Charge transfer with three strictly correlated electrons on 7 sites of a honeycomb lattice

A finite lattice model has three electrons, at most one per site. Along two unit vectors at 60°, the sites are A (0,0), B (1,0), C (3,0), D (1,1), E (2,1), F (2,2), G (3,2):

  A B   C
     D E
        F G

The softened Coulomb pair energy 500/√(r² + 4) is rounded to w = 224, 189, 177, 151, 139, 125, 104 at squared distances r² = 1, 3, 4, 7, 9, 12, 19. For 0 ≤ x ≤ 0.7 the mean occupations are ρ = A 0.2, B 0.4, C 0.5, D 0.6, E 0.6, F 0.7 − x, G x. A plan is a mixture of configurations (lists of occupied sites) with these means, and V(x) is the least mean repulsion of any plan.

The pair energies are
    B   C   D   E   F   G
A 224 139 189 151 125 104
B     177 224 189 151 125
C         189 224 189 177
D             224 189 151
E                 224 189
F                     224

Lower bounds. For a potential u on the sites, let c be the least of repulsion minus summed u over the 35 configurations. Averaging over a plan gives V(x) ≥ c + Σ u_i ρ_i(x), a line of slope u_G − u_F. Each u below is optimal at the stated x, and a configuration that attains c is in brackets.
1. At x = 0, u = (11, 81, 84, 134, 134, 64, 0) has c = 514 − 229 = 285 (ACE) and Σuρ = 282.2 − 64x, so V ≥ 567.2 − 64x.
2. At x = 0.7, u = (0, 62, 79, 123, 126, 56, 6) has c = 514 − 205 = 309 (ACE) and Σuρ = 252.9 − 50x, so V ≥ 561.9 − 50x.
3. Lines 1 and 2 cross at x ≈ 0.38, where u = (5, 72, 78, 128, 131, 61, 0) has c = 514 − 214 = 300 (ACE) and Σuρ = 266.9 − 61x, so V ≥ 566.9 − 61x.
4. Lines 2 and 3 cross at x ≈ 0.45, where u = (0, 62, 73, 123, 126, 56, 0) has c = 514 − 199 = 315 (ACE) and Σuρ = 249.9 − 56x, so V ≥ 564.9 − 56x.

Upper bounds. At both ends, and wherever the highest line changes, a plan attains it:
x = 0: 0.3 BEF + 0.3 CDF + 0.1 ACE + 0.1 ADE + 0.1 BDF + 0.1 CDE costs 0.3·564 + 0.3·567 + 0.1·514 + 0.1·564 + 0.1·564 + 0.1·637 = 567.2.
Lines 1 and 3, x = 0.3/3 = 0.1: 0.3 BEF + 0.3 CDF + 0.1 ACE + 0.1 ADE + 0.1 BDG + 0.1 CDE costs 0.3·564 + 0.3·567 + 0.1·514 + 0.1·564 + 0.1·500 + 0.1·637 = 560.8.
Lines 3 and 4, x = 2/5 = 0.4: 0.3 BEG + 0.3 CDF + 0.1 ACE + 0.1 ADE + 0.1 BDG + 0.1 CDE costs 0.3·503 + 0.3·567 + 0.1·514 + 0.1·564 + 0.1·500 + 0.1·637 = 542.5.
Lines 4 and 2, x = 3/6 = 0.5: 0.2 ACE + 0.2 BDG + 0.2 BEG + 0.2 CDF + 0.1 CDE + 0.1 DEG costs 0.2·514 + 0.2·500 + 0.2·503 + 0.2·567 + 0.1·637 + 0.1·564 = 536.9.
x = 0.7: 0.2 ACE + 0.2 BDG + 0.2 BEG + 0.2 CDG + 0.1 CDE + 0.1 DEG costs 0.2·514 + 0.2·500 + 0.2·503 + 0.2·517 + 0.1·637 + 0.1·564 = 526.9.
Mixing neighbouring plans attains it in between, so V is exact throughout. Its greatest sag below its end-to-end chord is 1.67, and relative to that the largest gap was 50% with 2 lines and 16% with 3.

At a kink two potentials are optimal, so their difference stops a combination of counts n from fluctuating:
x | slope | in every optimal plan
0.1 | −64 → −61 | 2n(G) + n(EF) − n(B) = 1
0.4 | −61 → −56 | n(G) − n(B) = 0
0.5 | −56 → −50 | n(CG) = 1
For any bias b between −56 and −50, V(x) − bx is least at x = 0.5.